Choosing moments to bound the energy of pyridazine in the Hubbard model

The molecule is C₄H₄N₂, with the SMILES c1ccnnc1. Its six heavy atoms, numbered in that order, have one π orbital each, and the six bonds are 1–2–3–4–5–6 and 1–6. The Hamiltonian is H = −t Σ hᵢⱼ + Σ εᵢnᵢ + U Σ nᵢ↑nᵢ↓, where hᵢⱼ = Σσ (c†ᵢσ cⱼσ + h.c.) hops along a bond. Here t = 1 and U = 4, so energies are in units of t. The site energy εᵢ is −0.5 on nitrogens 4 and 5, and 0 elsewhere.

E₀ is the lowest energy of this finite lattice model with six π electrons. Which of 11 families of constraints raise a lower bound on it most cheaply?

Bounds are rounded outwards (lower ones down, upper ones up), and in the table of candidates, shares between 1.5% and 2% are rounded down. Unless stated otherwise, gaps and percentages come from the printed numbers.

The Hückel levels are −2.217, −1.213, −1.101, 0.727, 0.930 and 1.873, so six free electrons close a shell below a gap of 1.828, at a total of −9.06. With the interaction, the best determinant found, which breaks spin symmetry with |n↑ − n↓| up to 0.76, gives E₀ ≤ −3.84825, and a Lanczos vector of spin 0 over 400 determinants gives E₀ ≤ −4.68506. Their difference, 0.83681, serves as the correlation energy.

A ground state makes the matrix ⟨A†B⟩ positive semidefinite for A, B in any list of operators, and has ⟨A†(Σnᵢ − 6)⟩ = 0, so the least ⟨H⟩ under these conditions is a lower bound. The first list has 1, cᵢσ, nᵢ, nᵢ↑nᵢ↓, cᵢ↑cᵢ↓, the spins Sᵢ and their adjoints. Averaging over spin rotations and the symmetry (1↔2, 3↔6, 4↔5) leaves 66 unknown moments, and the bound is −9.00001. No state has the optimal moments found. They make atom 1 empty, single and double with probabilities p₀ = 0.000, p₁ = 1.000 and p₂ = 0.000, for which Cauchy–Schwarz limits √(⟨h₁₂⟩² + ⟨h₁₆⟩²) to √(8p₁)(√p₀ + √p₂) = 0.00, yet they have √(1.333² + 1.333²) = 1.89.

At atom 1 the equations of motion are
  [c₁↑, H] = −c₂↑ − c₆↑ + 4n₁↓c₁↑,
  [n₁↓c₁↑, H] = 4n₁↓c₁↑ − (n₁↓c₂↑ − S⁻₁c₂↓ + c†₂↓c₁↑c₁↓) − (n₁↓c₆↑ − S⁻₁c₆↓ + c†₆↓c₁↑c₁↓).
They suggest some of these 11 candidates, each taken together with adjoints, spin-rotated images and i ↔ j:
- Hubbard operators: nᵢ↓cᵢ↑ on the 6 atoms
- hops: Σσ c†ᵢσ cⱼσ on the 6 bonds
- singlet pairs: cᵢ↑cⱼ↓ − cᵢ↓cⱼ↑ on the 6 bonds
- spin-dressed electrons: Sᶻᵢcⱼ↑ + S⁻ᵢcⱼ↓ on the 6 bonds
- pair-dressed holes: c†ⱼ↓cᵢ↑cᵢ↓ on the 6 bonds
- electron triples: cᵢ↑cᵢ↓cⱼ↑ on the 6 bonds
- spin twists: Sᵢ×Sⱼ on the 6 bonds
- distant spin dressings: Sᶻᵢcₖ↑ + S⁻ᵢcₖ↓ on the 6 pairs i, k two bonds apart
- distant pair dressings: c†ₖ↓cᵢ↑cᵢ↓ on the 6 pairs i, k two bonds apart
- two-site density matrices: ρ ⪰ 0 on the 6 bonds
- four-site density matrices: ρ ⪰ 0 on the 6 connected sets of four

Each round tries every candidate left. The table gives the share of the remaining gap that it closes, and in brackets the moments that it adds. Of those that close at least 2% and a third of the round's largest share, the best per added moment is kept. A row ends when its family is kept. We stop after five rounds. Figures for sets whose bounds aren't printed use unrounded values.

candidate | round 1 | round 2 | round 3 | round 4 | round 5
Hubbard operators | 89% (24)
hops | 49% (48) | 0% (42) | <0.1% (42) | 0.2% (36) | 8% (4)
singlet pairs | 54% (27) | 0% (21) | 0% (21) | 0% (21) | 0.1% (2)
spin-dressed electrons | 0% (63) | 53% (77)
pair-dressed holes | 54% (56) | 9% (74) | 1.7% (113) | 3% (140) | 33% (39)
electron triples | 0% (49) | 0% (41) | 0% (38) | 0% (38) | 0% (6)
spin twists | 0% (9) | 0% (9) | 12% (9) | 0% (9) | 0% (2)
distant spin dressings | 0% (63) | 16% (72) | 39% (114)
distant pair dressings | 0% (57) | 1.9% (75) | 6% (114) | 5% (141) | 2% (55)
two-site density matrices | 35% (10) | 0% (0) | 0.1% (0) | 0.1% (0) | 0% (0)
four-site density matrices | 99% (2516) | 93% (2492) | 92% (2421) | 88% (2353)

round | added | moments | largest block | seconds for the kept set | E₀ ≥ | gap/correlation energy
1 | Hubbard operators | 90 | 6 | 0.07 | −5.14202 | 55%
2 | spin-dressed electrons | 167 | 12 | 0.1 | −4.90109 | 26%
3 | distant spin dressings | 281 | 18 | 0.2 | −4.81653 | 16%
4 | four-site density matrices | 2634 | 20 | 28 | −4.70070 | 1.9%
5 | pair-dressed holes | 2673 | 24 | 32 | −4.69557 | 1.3%

The spin-dressed electrons work together with the Hubbard operators: they raise the bound by under 0.001 in round 1, but by 0.24093 in round 2. Once the Hubbard operators are in, the gain from four-site density matrices falls from 4.279 to 0.425. Leaving one family out of the final set multiplies its gap by 3.4 (Hubbard operators), 2.2 (spin-dressed electrons), 1.07 (distant spin dressings), 12 (four-site density matrices) and 1.49 (pair-dressed holes).

Here are some uncertified moments of the optima found, beside the symmetry-averaged trial state's. Spin correlations are left out where the energy needn't fix them yet.

moment | round 1 | round 2 | round 5 | trial state
⟨n₁⟩ | 0.994 | 0.987 | 0.989 | 0.989
⟨n₃⟩ | 0.979 | 0.979 | 0.978 | 0.978
⟨n₄⟩ | 1.026 | 1.034 | 1.033 | 1.033
⟨n₁↑n₁↓⟩ | 0.092 | 0.096 | 0.106 | 0.106
⟨n₃↑n₃↓⟩ | 0.086 | 0.093 | 0.101 | 0.102
⟨n₄↑n₄↓⟩ | 0.110 | 0.121 | 0.129 | 0.130
⟨h₁₂⟩ | 1.069 | 1.057 | 1.061 | 1.061
⟨h₁₆⟩ | 1.067 | 1.057 | 1.054 | 1.052
⟨h₃₄⟩ | 1.074 | 1.061 | 1.066 | 1.067
⟨h₄₅⟩ | 1.065 | 1.056 | 1.051 | 1.050
⟨S₁·S₂⟩ | – | −0.373 | −0.326 | −0.328
⟨S₁·S₆⟩ | – | −0.374 | −0.322 | −0.322
⟨S₃·S₄⟩ | – | −0.373 | −0.326 | −0.328
⟨S₄·S₅⟩ | – | −0.372 | −0.320 | −0.320

With the multipliers checked in interval arithmetic, the families kept give −4.69557 ≤ E₀ ≤ −4.68506. For other values of U, here is the bracket with the first list and Hubbard operators, and the share of it that one more family closes. Families that would need 1800 moments or more in the original model are left out.

U | 1 | 2 | 8 | 16
E₀ ≤ | −7.650 | −6.446 | −3.050 | −2.060
E₀ ≥ | −7.703 | −6.629 | −3.604 | −2.438
hops | 0% | 0% | 0% | 0%
singlet pairs | 0% | 0% | 0% | 0%
spin-dressed electrons | 56% | 57% | 52% | 56%
pair-dressed holes | 12% | 11% | 6% | 2%
electron triples | 0% | 0% | 0% | 0%
spin twists | 0% | 0% | 0% | 0%
distant spin dressings | 16% | 16% | 14% | 9%
distant pair dressings | 5% | 4% | 1% | 0.1%
two-site density matrices | 0% | 0% | 0% | 0%